Weighted cluster bounds for the extended Hubbard model of polypentalene ladder

An infinite chain of C3H units is modelled by one π orbital on each of the sites A, B, C (carbon). Each cell's bonds, with the far end's cell offset in brackets, are of three types:
  α: A–C, C–B(1), with t = 2.4
  β: B–A(1), with t = 2.4
  γ: A–B, with t = 2.2
Coordination numbers are 3 for A and B, and 2 for C.

  H = Σ_bonds [−t T_ij + V q_i q_j] + Σ_sites (U/2) q_i²,

with T_ij = Σ_σ (c†_iσ c_jσ + h.c.) and q_i = n_i − 1. Here V = 2 and U = 6. Energies are in eV. There is n = 1 electron per site, and e is the ground-state energy per site. How well do clusters of 2 to 8 sites bound e from below?

Bounds are rounded outwards (lower ones down, upper ones up), and levels are rounded down unless marked “about”. Unless stated otherwise, gaps and percentages come from the printed numbers.

Single bonds. Sharing each site's terms equally among its bonds writes H as a sum of two-site operators h.
  α, 2 per cell (1 = A, 2 = C): h = −2.4 T_12 + 2 q_1 q_2 + q_1² + 1.5 q_2². With N = 0 to 4 electrons the lowest levels are 4.5, 1.25 − 0.05√2329 ≥ −1.1630, −4.5566, 1.25 − 0.05√2329 ≥ −1.1630 and 4.5.
  β, 1 per cell (1 = B, 2 = A): h = −2.4 T_12 + 2 q_1 q_2 + (q_1² + q_2²). The levels are 4, −1.4, −4.8, −1.4 and 4.
  γ, 1 per cell (1 = A, 2 = B): h = −2.2 T_12 + 2 q_1 q_2 + (q_1² + q_2²). The levels are 4, −1.2, −4.4, −1.2 and 4.
The minima add, so e ≥ [2 × (−4.5566) − 4.8 − 4.4]/3 = −6.1044.

Upper bounds come from trial states. Uncorrelated sites, filled at random so as to minimize just the on-site terms, have energy 0. A Hartree–Fock state in a quadrupled cell (local spins up to 0.10, hardly any net spin) gives e ≤ −2.2369. Matrix-product states of bond dimension 16, 40 and 100 give e ≤ −2.1984, −2.3153 and −2.3578. A gap is the distance from a lower bound to −2.3578, relative to the energy 2.3578 gained over the uncorrelated sites.

Anderson's clusters. Averaging a ground state over the lattice's symmetries keeps its energy and gives equivalent terms equal means. The equivalent sites are A ~ B. So if a cluster operator h has the same total coefficient, for each type of term, as one cell of H − μ Σ q_i, then 3e = ⟨h⟩, which is at least the lowest level λ of h over all sectors of particle number and Sᶻ. Each bound has its own best μ, and a cluster's means refer to a mixture of the lowest states of h with the right density. Several clusters (I, II, …) may share h, and then their λ add. In equal sharing, each of them counts once for every symmetric copy that it has per cell. The table gives the lower bound on e when each total is shared equally, and when the shares are optimized. Sites are named by position, so B1 is site B of cell 1.
row | sites | shape | bonds | largest sector | equal weights | optimized | gap | seconds
(a) | B0 A1 C1; A0 B0 C0 | path; path | 1α 1β; 1α 1γ | 9 | −3.9226 | −3.7680 | 60% | 0.2
(b) | A0 B0 C0 A1 | path | 1α 1β 1γ | 36 | −4.5277 | −4.5151 | 91% | 0.1
(c) | B0 A1 B1 C1 | star | 1α 1β 1γ | 36 | −3.5188 | −3.0908 | 31% | 0.2
(d) | A0 B0 C0 A1 B1 | 5-ring | 2α 1β 2γ | 100 | −3.3937 | −3.3371 | 42% | 0.2
(e) | A0 C0 A1 B1 A2 | tree | 2α 1β 1γ | 100 | −3.4463 | −2.9325 | 24% | 0.3
(f) | A0 B0 C0 A1 B1 C1 | 5-ring, one dangling site | 3α 1β 2γ | 400 | −3.1141 | −2.8537 | 21% | 1
(g) | B0 C0 A1 B1 C1 A2 | tree | 2α 2β 1γ | 400 | −3.3969 | −3.0623 | 30% | 0.4
(h) | C0 A1 B1 C1 A2 B2 C2 | 5-ring, two dangling sites | 4α 1β 2γ | 1225 | −2.9081 | −2.8083 | 19% | 1
(i) | A0 B0 C0 A1 B1 C1 A2 B2 | two 5-rings | 4α 2β 3γ | 4900 | −2.9564 | −2.6880 | 14% | 10
With equal weights (b), (g) and (i) each lose to some smaller cluster. Optimized, (f) with 6 sites beats every equal-weight row. At equal size, optimized (e) beats (d) despite having fewer bonds.

Number the sites as listed, from 1. Row (a) has bonds α 23, β 12 in I and α 13, γ 12 in II. Its optimized weights, at μ = 0, round to
  h on I = −2.49 T_23 − 2.4 T_12 − 0.59 q_1² + 3.64 q_2² + 1.57 q_3² + 2.08 q_2 q_3 + 2 q_1 q_2.
  h on II = −2.31 T_13 − 2.2 T_12 + 3.45 q_1² − 0.5 q_2² + 1.43 q_3² + 1.92 q_1 q_3 + 2 q_1 q_2.
With 0, 1, 2, … electrons the lowest levels are about 8.70, −0.79, −5.888, −5.887, −5.888, −0.79, 8.70 on I; 8.30, −0.67, −5.416, −5.416, −5.416, −0.67, 8.30 on II. The proved minima give e ≥ [−5.8877 − 5.4165]/3 ≥ −3.7681. A separate certificate, not shown, has less rounded coefficients, and its own minima over all particle numbers give −3.7680.

Row (e) has bonds α 12 24, β 45, γ 34. Its optimized weights, at μ = 0, round to
  h = −0.66 T_12 − 4.14 T_24 − 2.4 T_45 − 2.2 T_34 + 0.44 q_1² + 0.24 q_3² + 5.01 q_4² + 0.31 q_5² + 3 q_2² + 1.57 q_1 q_2 + 2.43 q_2 q_4 + 2 q_4 q_5 + 2 q_3 q_4.
The levels are about 17.00, 2.42, −6.69, −8.08, −8.797, −8.797, −8.797, −8.08, −6.69, 2.42, 17.00. The proved minimum gives e ≥ −8.7975/3 = −2.9325.

Row (f) has bonds α 13 35 46, β 24, γ 12 45. Its optimized weights, at μ = −0.15, round to
  h = −1.24 T_13 − 1.2 T_35 − 2.36 T_46 − 2.4 T_24 − 0.37 T_12 − 1.83 T_45 + 0.27 q_1² + 0.36 q_2² + 5.02 q_4² + 0.35 q_5² + 2.42 q_3² + 0.58 q_6² + 0.95 q_1 q_3 + 0.95 q_3 q_5 + 2.1 q_4 q_6 + 2 q_2 q_4 + 0.15 q_1 q_2 + 1.85 q_4 q_5 + 0.14 q_1 + 0.32 q_2 − 0.29 q_4 + 0.13 q_5 + 0.49 q_3 − 0.34 q_6.
The levels are about 16.55, 3.82, −2.41, −6.72, −8.564, −8.562, −8.565, −8.562, −8.45, −6.00, −0.97, 5.21, 17.45. The proved minimum gives e ≥ −8.5655/3 ≥ −2.8552. A separate certificate with less rounded coefficients gives −2.8537.

Row (h) has bonds α 13 24 46 57, β 35, γ 23 56. In its certificate, at μ = 0.08, h is the sum over rows of the coefficient times the average of the operators.
operators | equal share | mean at equal shares (uncertified) | optimized coefficient, rounded
T_ij on α bonds, total −4.8:
  T_13, T_57 | 1/2 | 1.25 | −2.34
  T_24, T_46 | 1/2 | 1.31 | −2.46
q_i² on A and B, total 6:
  q_2², q_6² | 1/2 | 0.30 | 0.52
  q_3², q_5² | 1/2 | 0.46 | 5.48
q_i² on C, total 3:
  q_1², q_7² | 2/3 | 0.31 | 0.86
  q_4² | 1/3 | 0.42 | 2.14
q_i q_j on α bonds, total 4:
  q_1 q_3, q_5 q_7 | 1/2 | −0.19 | 2.02
  q_2 q_4, q_4 q_6 | 1/2 | −0.20 | 1.98
q_i on A and B, total −0.16:
  q_2, q_6 | 1/2 | −0.01 | 0.42
  q_3, q_5 | 1/2 | 0.01 | −0.58
q_i on C, total −0.08:
  q_1, q_7 | 2/3 | −0.03 | −0.56
  q_4 | 1/3 | 0.05 | 0.48
The terms that leave no choice add −2.4 T_35 − 2.2(T_23 + T_56)/2 + 2 q_3 q_5 + 2(q_2 q_3 + q_5 q_6)/2.
The levels are about 17.24, 7.46, 0.70, −3.63, −5.66, −7.23, −8.425, −8.425, −8.37, −7.87, −6.99, −3.97, 1.37, 7.55, 16.76. The proved minimum gives e ≥ −8.4250/3 ≥ −2.8084. A separate certificate with less rounded coefficients gives −2.8083. Equal weights let ⟨q_3²⟩ exceed ⟨q_2²⟩ by 0.16, and the optimum brings both to about 0.41.

Reweighting (h) gains 0.0998, or 18% of its gap at equal weights. By the unrounded bounds of separate runs, reweighting only q_i² gives 86% of that gain, only q_i gives 3%, only T_ij gives 1% and only q_i q_j gives under 1%. Reweighting all but q_i² gives 5%, all but q_i gives 87%, all but T_ij gives over 99% and all but q_i q_j gives over 99%.

The gap 0.4505 of (h) splits among the terms of H by the difference of their uncertified means:
term | coefficient per site | mean in the bound | in the best trial state | part of the gap
T_ij on α bonds | −1.6 | 1.3140 | 1.1599 | 0.247
T_ij on β bonds | −0.8 | 1.1941 | 0.9764 | 0.174
T_ij on γ bonds | −11/15 | 0.7057 | 0.7443 | −0.028
q_i² on A and B | 2 | 0.4141 | 0.4104 | −0.007
q_i² on C | 1 | 0.4032 | 0.3856 | −0.018
q_i q_j on α bonds | 4/3 | −0.2058 | −0.1685 | 0.050
q_i q_j on β bonds | 2/3 | −0.1887 | −0.1359 | 0.035
q_i q_j on γ bonds | 2/3 | −0.0963 | −0.0992 | −0.002

Result: −2.6880 ≤ e ≤ −2.3578 eV, a gap of 14%. The lower bound comes from row (i), by a separate certificate that is not shown. The best mean-field energy found, −2.2369, is too high by 0.1209 to 0.4511.